Weighted cluster bounds for the mass-imbalanced Hubbard model on the square lattice with diagonal bonds at n = 1

Spin-½ electrons move on an infinite two-dimensional lattice. The bond vectors, in the lattice basis, are of two types:
  α (sides): (1,0), (0,1), with t↑ = 1, t↓ = 0.8
  β (diagonals): (1,1), (1,−1), with t↑ = 0.25, t↓ = 0.2
Each site has eight bonds.

  H = Σ_bonds [−t↑ T↑_ij − t↓ T↓_ij] + Σ_sites U d_i,

with T↑_ij = c†_i↑ c_j↑ + h.c., T↓_ij = c†_i↓ c_j↓ + h.c., n_i = n_i↑ + n_i↓ and d_i = n_i↑ n_i↓. Here U = 16. There is n = 1 electron per site, with any magnetization, and e is the ground-state energy per site. How well do clusters of 2 to 8 sites bound e from below?

Bounds are rounded outwards (lower ones down, upper ones up), and levels are rounded down unless marked “about”. Unless stated otherwise, gaps and percentages come from the printed numbers.

Single bonds. Sharing each site's terms equally among its bonds writes H − μ Σ n_i, with μ = 2, as a sum of two-site operators h.
  α, 2 per cell: h = −T↑_12 − 0.8 T↓_12 + 2(d_1 + d_2) − 0.25(n_1 + n_2). With N = 0 to 4 electrons the lowest levels are 0, −1.25, 0.5 − 0.2√106 ≥ −1.5592, 0.25 and 3.
  β, 2 per cell: h = −0.25 T↑_12 − 0.2 T↓_12 + 2(d_1 + d_2) − 0.25(n_1 + n_2). The levels are 0, −0.5, 0.5 − 0.05√481 ≥ −0.5966, 1 and 3.
A cell has ⟨Σ n_i⟩ = 1, so e ≥ 2 × (−1.5592) + 2 × (−0.5966) + 2 = −2.3116.

Upper bounds come from trial states. Uncorrelated sites, filled at random so as to minimize just the on-site terms, have energy 0. A Hartree–Fock state in a doubled cell (local spins up to 0.49, hardly any net spin) gives e ≤ −0.2014. Separate strips holding 3/4 of the bonds, in matrix-product states of bond dimension 120, give e ≤ −0.2015. A gap is the distance from a lower bound to −0.2015, relative to the energy 0.2015 gained over the uncorrelated sites.

Anderson's clusters. Averaging a ground state over the lattice's symmetries keeps its energy and gives equivalent terms equal means. So if a cluster operator h has the same total coefficient, for each type of term, as one cell of H − μ Σ n_i, then e − μ = ⟨h⟩, which is at least the lowest level λ of h over all sectors of particle number and Sᶻ. Each bound has its own best μ, and a cluster's means refer to a mixture of the lowest states of h with the right density. The table gives the lower bound on e when each total is shared equally, and when the shares are optimized. Sites are named by position, so 10 is the site at (1,0).
row | sites | shape | bonds | largest sector | equal weights | optimized | gap | seconds
(a) | 00 01 10 | triangle | 2α 1β | 9 | −0.8471 | −0.7008 | 248% | 0.1
(b) | 00 01 10 11 | complete graph | 4α 2β | 36 | −0.5468 | −0.5468 | 171% | <0.1
(c) | 00 01 02 10 11 | five triangles | 5α 3β | 100 | −0.5209 | −0.4107 | 104% | 1
(d) | 00 01 02 10 11 12 | eight triangles | 7α 4β | 400 | −0.4515 | −0.3754 | 86% | 1
(e) | 01 02 10 11 12 20 21 | ten triangles | 8α 6β | 1225 | −0.4491 | −0.3085 | 53% | 5
(f) | 00 01 02 10 11 12 21 | ten triangles | 8α 6β | 1225 | −0.4457 | −0.3051 | 51% | 11
(g) | 00 01 02 10 11 12 20 21 | 13 triangles | 10α 7β | 4900 | −0.4121 | −0.2952 | 47% | 49
Optimized, (c) with 5 sites beats every equal-weight row.

Number the sites as listed, from 1. Row (a) has bonds α 12 13, β 23. Its optimized weights, at μ = 8.65, round to
  h = −1.6(T↓_12 + T↓_13)/2 − 0.4 T↓_23 − 2(T↑_12 + T↑_13)/2 − 0.5 T↑_23 + 13.1 d_1 + 2.9(d_2 + d_3)/2 − 7.14 n_1 − 1.51(n_2 + n_3)/2.
With 0, 1, 2, … electrons the lowest levels are about 0.00, −7.46, −9.19, −9.351, −8.78, −7.59, −1.30. The proved minimum gives e ≥ −9.3508 + 8.65 = −0.7008.

Row (c) has bonds α 12 14 23 25 45, β 15 24 35. Its optimized weights, at μ = 7.95, round to
  h = −0.49 T↓_12 − 0.11 T↓_14 − 0.38 T↓_23 − 0.5 T↓_25 − 0.12 T↓_45 − 0.25 T↓_15 − 0.07 T↓_24 − 0.08 T↓_35 − 0.62 T↑_12 − 0.14 T↑_14 − 0.49 T↑_23 − 0.62 T↑_25 − 0.13 T↑_45 − 0.26 T↑_15 − 0.16 T↑_24 − 0.08 T↑_35 + 1.83 d_1 + 11.72 d_2 − 0.04 d_3 + 0.58 d_4 + 1.91 d_5 − 0.81 n_1 − 5.98 n_2 + 0.01 n_3 − 0.33 n_4 − 0.84 n_5.
The levels are about 0.00, −6.18, −7.55, −8.04, −8.361, −8.361, −8.358, −8.08, −7.14, −5.83, 0.10. The proved minimum gives e ≥ −8.3615 + 7.95 = −0.4115. A separate certificate, not shown, has less rounded coefficients, and its own minimum over all particle numbers gives −0.4107.

Row (d) has bonds α 12 14 23 25 36 45 56, β 15 24 26 35. Its optimized weights, at μ = 7.06, round to
  h = −0.99(T↓_12 + T↓_23 + T↓_45 + T↓_56)/4 − 0.08(T↓_14 + T↓_36)/2 − 0.53 T↓_25 − 0.4(T↓_15 + T↓_24 + T↓_26 + T↓_35)/4 − 1.26(T↑_12 + T↑_23 + T↑_45 + T↑_56)/4 − 0.11(T↑_14 + T↑_36)/2 − 0.63 T↑_25 − 0.5(T↑_15 + T↑_24 + T↑_26 + T↑_35)/4 + 1.79(d_1 + d_3 + d_4 + d_6)/4 + 14.21(d_2 + d_5)/2 − 0.21(n_1 + n_3 + n_4 + n_6)/4 − 6.85(n_2 + n_5)/2.
The levels are about 0.00, −4.15, −7.18, −7.29, −7.37, −7.430, −7.435, −7.09, −6.68, −6.20, −5.74, −2.45, 1.88. The proved minimum gives e ≥ −7.4354 + 7.06 = −0.3754.

Row (e) has bonds α 12 14 25 34 36 45 47 67, β 13 15 24 37 46 57. In its certificate, at μ = 7.95, h is the sum over rows of the coefficient times the average of the operators.
operators | equal share | mean at equal shares (uncertified) | optimized coefficient, rounded
T↑_ij on α bonds, total −2:
  T↑_12, T↑_25, T↑_36, T↑_67 | 1/2 | 0.26 | −0.15
  T↑_14, T↑_34, T↑_45, T↑_47 | 1/2 | 0.21 | −1.85
T↓_ij on α bonds, total −1.6:
  T↓_12, T↓_25, T↓_36, T↓_67 | 1/2 | 0.25 | −0.12
  T↓_14, T↓_34, T↓_45, T↓_47 | 1/2 | 0.20 | −1.48
T↑_ij on β bonds, total −0.5:
  T↑_13, T↑_57 | 1/3 | 0.03 | −0.13
  T↑_15, T↑_37 | 1/3 | 0.05 | −0.22
  T↑_24, T↑_46 | 1/3 | −0.01 | −0.15
T↓_ij on β bonds, total −0.4:
  T↓_13, T↓_57 | 1/3 | −0.01 | −0.12
  T↓_15, T↓_37 | 1/3 | −0.05 | −0.21
  T↓_24, T↓_46 | 1/3 | 0.01 | −0.07
d_i, total 16:
  d_1, d_3, d_5, d_7 | 4/7 | 0.02 | 3.25
  d_2, d_6 | 2/7 | 0.02 | 0
  d_4 | 1/7 | 0.03 | 12.75
n_i, total −7.95:
  n_1, n_3, n_5, n_7 | 4/7 | 1.00 | −1.46
  n_2, n_6 | 2/7 | 1.00 | −0.01
  n_4 | 1/7 | 0.99 | −6.48
The levels are about 0.00, −6.62, −7.43, −7.80, −8.10, −8.250, −8.258, −8.259, −8.258, −8.255, −7.96, −7.47, −6.93, −6.31, 0.10. The proved minimum gives e ≥ −8.2587 + 7.95 = −0.3087. A separate certificate with less rounded coefficients gives −0.3085. Equal weights let ⟨T↓_24⟩ exceed ⟨T↓_15⟩ by 0.06, and the optimum brings both to about −0.01.

Reweighting (e) gains 0.1406, or 57% of its gap at equal weights. By the unrounded bounds of separate runs, reweighting only T↓_ij gives 4% of that gain, only T↑_ij gives 4%, only d_i gives 2% and only n_i gives 1%. Reweighting all but T↓_ij gives 60%, all but T↑_ij gives 51%, all but d_i gives 6% and all but n_i gives 16%.

The gap 0.1070 of (e) splits among the terms of H by the difference of their uncertified means:
term | coefficient per site | mean in the bound | in the best trial state | part of the gap
T↑_ij on α bonds | −2 | 0.18024 | 0.11117 | 0.1381
T↓_ij on α bonds | −1.6 | 0.17694 | 0.10551 | 0.1143
T↑_ij on β bonds | −0.5 | 0.01230 | 0.00257 | 0.0049
T↓_ij on β bonds | −0.4 | −0.00880 | 0.00045 | −0.0037
d_i | 16 | 0.02111 | 0.01194 | −0.1467
These approximate parts add up to 0.1069.

Result: −0.2952 ≤ e ≤ −0.2015, a gap of 47%. The lower bound comes from row (g), by a separate certificate that is not shown.